Moment hierarchy for the spin-5/2 Heisenberg model on a modulated diamond lattice, J = (1, −0.6)

Spins 5/2 sit on an infinite diamond lattice with a periodic pattern of couplings. Its 3D cell has two sites (A1, A2), and A2(1,0,1) is A2 shifted by (1,0,1) cells. Each cell's four bonds form two symmetry classes:
class 1, J₁ = 1: A1–A2, A1–A2(1,0,1) (making chains)
class 2, J₂ = −0.6: A1–A2(0,0,1), A1–A2(0,1,1) (making chains)
H = Σ J Sᵢ·Sⱼ counts each bond once, with ħ = 1. Bound the ground-state energy per site, e.

Bounds and proved ranges are rounded outwards (lower ends down, upper ends up), and a tiny safety margin can shift even round values. Gaps and percentages come from the printed numbers.

Let c₁, c₂ be the means of ⟨S·S⟩ over each class. Then e = c₁ − 0.6 c₂. Adding angular momenta shows −c₂ ≥ −25/4 on a bond and 2c₁ ≥ −15 on a two-arm star (A1, A2, A2(1,0,1)). Multiplying by 0.6 and 0.5 and summing gives e ≥ −11.2500.

Any state bounds e from above. These repeat a unit along the given cell vectors, perhaps with commuting or disjoint gates on top, so that interval arithmetic can evaluate them on the infinite lattice.
optimized unit | repeated by | e ≤
four unentangled spins | (1,0,1) (1,−1,−1) (0,1,0) | −10 + 10⁻⁶
four spins with 8 commuting gates exp(−iθSᶻSᶻ), one a bond, in local axes | (1,0,1) (1,−1,−1) (0,1,0) | −10.4080
two 6-site and two 4-site clusters | (2,−1,2) (1,2,1) (1,−1,−1) | −10.3499
two 6-site and two 4-site clusters joined by four 2-site gates | (2,−1,2) (1,2,1) (1,−1,−1) | −10.4429

The matrix ⟨P†Q⟩ over any list of operators is positive semidefinite in every state. A ground state averaged over symmetries keeps its energy, so entries can be equated under translations and 8 point operations, and many vanish or coincide by spin symmetries and time reversal. Optimizing over the remaining entries, or moments, is a semidefinite program, whose dual certificate is verified in interval arithmetic. The list is centred on A1, with 1 included, and reach is the sum of an operator's sites' distances from the centre, in bonds. For example, with A1, A2, A2(0,0,1) as sites 0 to 2, the matrix's real part, summed over components, includes
P \ Q | S₀ | S₁ | S₂ | iS₀×S₁ | iS₀×S₂
S₀ | 35/4 | c₁ | c₂ | −c₁ | −c₂
S₁ | c₁ | 35/4 | ⟨S₁·S₂⟩ | c₁ | 0
S₂ | c₂ | ⟨S₁·S₂⟩ | 35/4 | 0 | c₂
iS₀×S₁ | −c₁ | c₁ | 0 | 1225/16 − c₁ − ⟨(S₀·S₁)²⟩ | (35/4)⟨S₁·S₂⟩ − Re⟨(S₀·S₁)(S₀·S₂)⟩
iS₀×S₂ | −c₂ | 0 | c₂ | (35/4)⟨S₁·S₂⟩ − Re⟨(S₀·S₁)(S₀·S₂)⟩ | 1225/16 − c₂ − ⟨(S₀·S₂)²⟩

rung | operators added (how many) | moments | e ≥ | relative gap to −10.4429 | uncertified c₁, c₂ | seconds
1 | Sᵢ to reach 1 (5) | 5 | −14.0001 | 34% | −8.75, 8.75 | <0.1
2 | Sᵢ to reach 4 (83) | 120 | −14.0001 | 34% | −8.75, 8.75 | <0.1
3 | Sᵢ·Sⱼ on bonds to reach 3 (16) | 150 | −14.0001 | 34% | −8.75, 8.75 | <0.1
4 | Sᵢ×Sⱼ on bonds to reach 5 (52) | 346 | −10.6066 | 1.6% | −7.01, 6.00 | 0.3
5 | rank-2 SᵢSⱼ on bonds to reach 3 (16) | 346 | −10.6066 | 1.6% | −7.01, 6.00 | 0.3
6 | products of spins two steps apart to reach 2 (54) | 692 | −10.5288 | 0.82% | −6.96, 5.95 | 0.6
7 | three-spin products to reach 3 (72) | 1344 | −10.5159 | 0.70% | −6.95, 5.95 | 2
8 | Sᵢ to reach 6 (239); Sᵢ·Sⱼ on bonds to reach 7 (112); Sᵢ×Sⱼ on bonds to reach 7 (112); rank-2 SᵢSⱼ on bonds to reach 7 (112); three-spin products to reach 5 (120) | 4407 | −10.4972 | 0.52% | −6.93, 5.94 | 28
Rank 2 is the symmetric traceless part of the tensor product, and pairs two steps apart get all three products. Three-spin products live on connected triples, as Sᵢ(Sⱼ·Sₖ) and Sᵢ·(Sⱼ×Sₖ). The levels of a bond require −c₂ ≥ −6.25, but rungs 1, 2 and 3 have −8.75, −8.75 and −8.75. Rung 4 has −6.00.

Starting from rung 7's −10.5159, each group of operators is either dropped or extended by one shell, and the extensions' gains were used to choose rung 8:
operators | e ≥ if dropped | next reach (how many) | moments | e ≥ if extended
Sᵢ | −10.5728 | 5 (147) | 1821 | −10.5057
Sᵢ·Sⱼ on bonds | −10.5209 | 5 (52) | 1505 | −10.5157
Sᵢ×Sⱼ on bonds | −10.5836 | 7 (112) | 1914 | −10.5062
rank-2 SᵢSⱼ on bonds | −10.5159 | 5 (52) | 1505 | −10.5159
products of spins two steps apart | −10.5372 | 4 (234) | 2639 | −10.5125
three-spin products | −10.5288 | 5 (120) | 2151 | −10.5146
Dropping Sᵢ×Sⱼ on bonds costs most, 0.0677 or 93% of that rung's gap. Of the extensions that were run, that of Sᵢ gains most, 0.0102 or 14% of that rung's gap.

Rung 8 raises the −11.2500 worked out above to −10.4972, with a separate certificate that isn't printed. So −10.4972 ≤ e ≤ −10.4429, which is 0.4429 to 0.4972 below the unentangled state's −10. Quantum Monte Carlo on 1024 sites at temperature 1/20 gives an uncertified −10.4785 ± 0.0022. Minimizing and maximizing a mean under rung 7 and e ≤ −10.4429 bounds it too.
symmetry-averaged mean | rung 8, uncertified | best trial state | proved range
c₁ | −6.932 | −6.895 | −7.082 to −6.749
c₂ | 5.941 | 5.913 | 5.601 to 6.157
S·S on A1–A1(1,0,0) (2 steps) | −6.000 | not run | −6.272 to −5.641
S·S on A1–A1(0,1,0) (2 steps) | 5.867 | not run | 5.242 to 6.163
S·S on A1–A2(1,0,0) (3 steps) | 5.945 | not run | 5.434 to 6.242
S·S on A1–A2(−1,0,0) (3 steps) | 5.903 | not run | 5.489 to 6.160
S·S on A1–A1(1,1,1) (4 steps) | 5.879 | not run | not run

At other values of J₂, rung 7 and a state with commuting gates, its repeating unit and angles chosen afresh for each row, give these bounds, beside the rung's uncertified means:
J₂ | e ≥ | e ≤ | relative gap | c₁ | c₂ | S·S on A1–A1(1,0,0)
−1.2 | −14.1448 | −14.0444 | 0.71% | −6.81 | 6.11 | −6.21
−1 | −12.9254 | −12.8247 | 0.79% | −6.85 | 6.08 | −6.17
−0.8 | −11.7143 | −11.6117 | 0.88% | −6.89 | 6.03 | −6.11
−0.4 | −9.3389 | −9.2175 | 1.3% | −7.02 | 5.81 | −5.87
−0.2 | −8.2057 | −8.0464 | 2.0% | −7.11 | 5.47 | −5.51
0.2 | −8.2323 | −8.0659 | 2.1% | −7.09 | −5.70 | 5.47